Bottom of the lowest band, from local energies, in a rectangular lattice with plane group p2gg

A particle in the infinite continuum has H = −∇² + V, where

V = −6 C₁ + 3 C₂
C₁ = sin 2x sin y
C₂ = sin x sin 2y

The coordinates are the phases bᵢ·r of the cell's reciprocal basis, so ∇² = ∂x² + 2∂y², with energies in units of ħ²b₁²/2m. Reciprocal vectors G = (h, j) have integer entries, and |G|² = h² + 2j². Bound the least energy E₀, which is measured from V's mean.

Bounds and percentage ranges are rounded outwards (lower limits down, upper ones up). Percentages come from the printed numbers.

Term by term V ≥ −(6×1 + 3×1) = −9, and subdividing the cell proves V ≥ v = −7.13. To improve on E₀ ≥ −7.13, write H = (∇ + ∇S)†·(∇ + ∇S) + ε, with S real and periodic. Here ε = V + ∇²S − |∇S|² is the local energy of exp(−S). The first term is nonnegative and annihilates exp(−S), so min ε ≤ E₀ ≤ max ε (Barta).

Build S from C₁ and C₂. Each symmetrized wave C below has −∇²C = tC, so its coefficient in ∇Cᵢ·∇Cⱼ is that in CᵢCⱼ times (tᵢ + tⱼ − t)/2.

wave | t | size at most
C₁ | 6 | 1
C₂ | 9 | 1
C₃ = cos x cos y | 3 | 1
C₄ = cos 2x | 4 | 1
C₅ = cos 2y | 8 | 1
C₆ = cos 3x cos y | 11 | 1
C₇ = cos 4x | 16 | 1
C₈ = cos x cos 3y | 19 | 1
C₉ = cos 4x cos 2y | 24 | 1
C₁₀ = cos 3x cos 3y | 27 | 1
C₁₁ = cos 4y | 32 | 1
C₁₂ = cos 2x cos 4y | 36 | 1

C₁² = 1/4 − (1/4) C₅ − (1/4) C₇ + (1/4) C₉, so |∇C₁|² = 3/2 − (1/2) C₅ + (1/2) C₇ − (3/2) C₉
C₁C₂ = (1/4) C₃ − (1/4) C₆ − (1/4) C₈ + (1/4) C₁₀, so ∇C₁·∇C₂ = (3/2) C₃ − (1/2) C₆ + (1/2) C₈ − (3/2) C₁₀
C₂² = 1/4 − (1/4) C₄ − (1/4) C₁₁ + (1/4) C₁₂, so |∇C₂|² = 9/4 − (7/4) C₄ + (7/4) C₁₁ − (9/4) C₁₂

For S = s₁C₁ + s₂C₂, ε has mean −1.5 s₁² − 2.25 s₂², and its terms include C₁ times −6 − 6 s₁ and C₂ times 3 − 9 s₂.

The coefficients −1 and 1/3 would make ∇²S cancel V. Tuned for a term-by-term estimate, S = −0.42 C₁ + 0.33 C₂ gives
ε = −0.509625 − 3.48 C₁ + 0.03 C₂ + 0.4158 C₃ + 0.190575 C₄ + 0.0882 C₅ − 0.1386 C₆ − 0.0882 C₇ + 0.1386 C₈ + 0.2646 C₉ − 0.4158 C₁₀ − 0.190575 C₁₁ + 0.245025 C₁₂.
The waves add up to at most 5.686 in size, so E₀ ≥ −6.20.

Tuned for the true minimum, S = −0.64 C₁ + 0.23 C₂ gives
ε = −0.733425 − 2.16 C₁ + 0.93 C₂ + 0.4416 C₃ + 0.092575 C₄ + 0.2048 C₅ − 0.1472 C₆ − 0.2048 C₇ + 0.1472 C₈ + 0.6144 C₉ − 0.4416 C₁₀ − 0.092575 C₁₁ + 0.119025 C₁₂.
Subdivision proves −2.79 ≤ ε ≤ 2.5 everywhere.

Since min ε is concave in S, it can be maximized numerically, and then proved by subdivision. The listed waves join S in order of their terms' sizes in the last ε above. The shortfall is measured from the upper end of −1.6628 ≤ E₀ ≤ −1.6627, which Ritz's method and a Schur complement give in 441 fully symmetric functions (the ground state is positive, so it has that symmetry).

waves in S | rounded coefficients of C₁, C₂ | E₀ ≥ | relative shortfall | time
C₁ and C₂ | −0.64, 0.23 | −2.79 | 68% | 42 ms
+ C₃, C₉ | −0.76, 0.24 | −2.40 | 44% | 52 ms
+ C₅, C₇, C₁₀ | −0.82, 0.28 | −2.18 | 31% | 71 ms
+ C₄, C₆, C₈, C₁₁, C₁₂ | −0.82, 0.30 | −1.94 | 17% | 0.1 s
+ 12 more from the previous row's ε | −0.90, 0.31 | −1.746 | 5.0% | 0.3 s
+ 24 more from the previous row's ε | −0.93, 0.31 | −1.686 | 1.4% | 1.5 s

Second-order perturbation theory gives −6²×(1/4)/6 − 3²×(1/4)/9 ≈ −1.750, which is provably too low, by 5.2% to 5.3% of |E₀|.

Scale V by λ, and compare the first row's bound and relative shortfall with those of the Schur complement on the 6 functions of least t, which lowers λV among the rest to a floor proved afresh for each λ. Barta's bounds use the unrounded coefficients.

λ | E₀ at most | floor of λV | rounded coefficients in S | Barta | Schur
0.25 | −0.109190 | −1.79 | −0.23, 0.077 | −0.278 (155%) | −0.109268 (0.071%)
1 | −1.6627 | −7.13 | −0.64, 0.23 | −2.79 (68%) | −1.738 (4.5%)
4 | −15.6 | −28.6 | −1.5, 0.57 | −18.0 (15%) | −22.5 (44%)
16 | −87.2 | −115 | −3.1, 1.3 | −90.9 (4.2%) | −126.8 (45%)

Barta's bound is the higher only at λ = 4 and 16.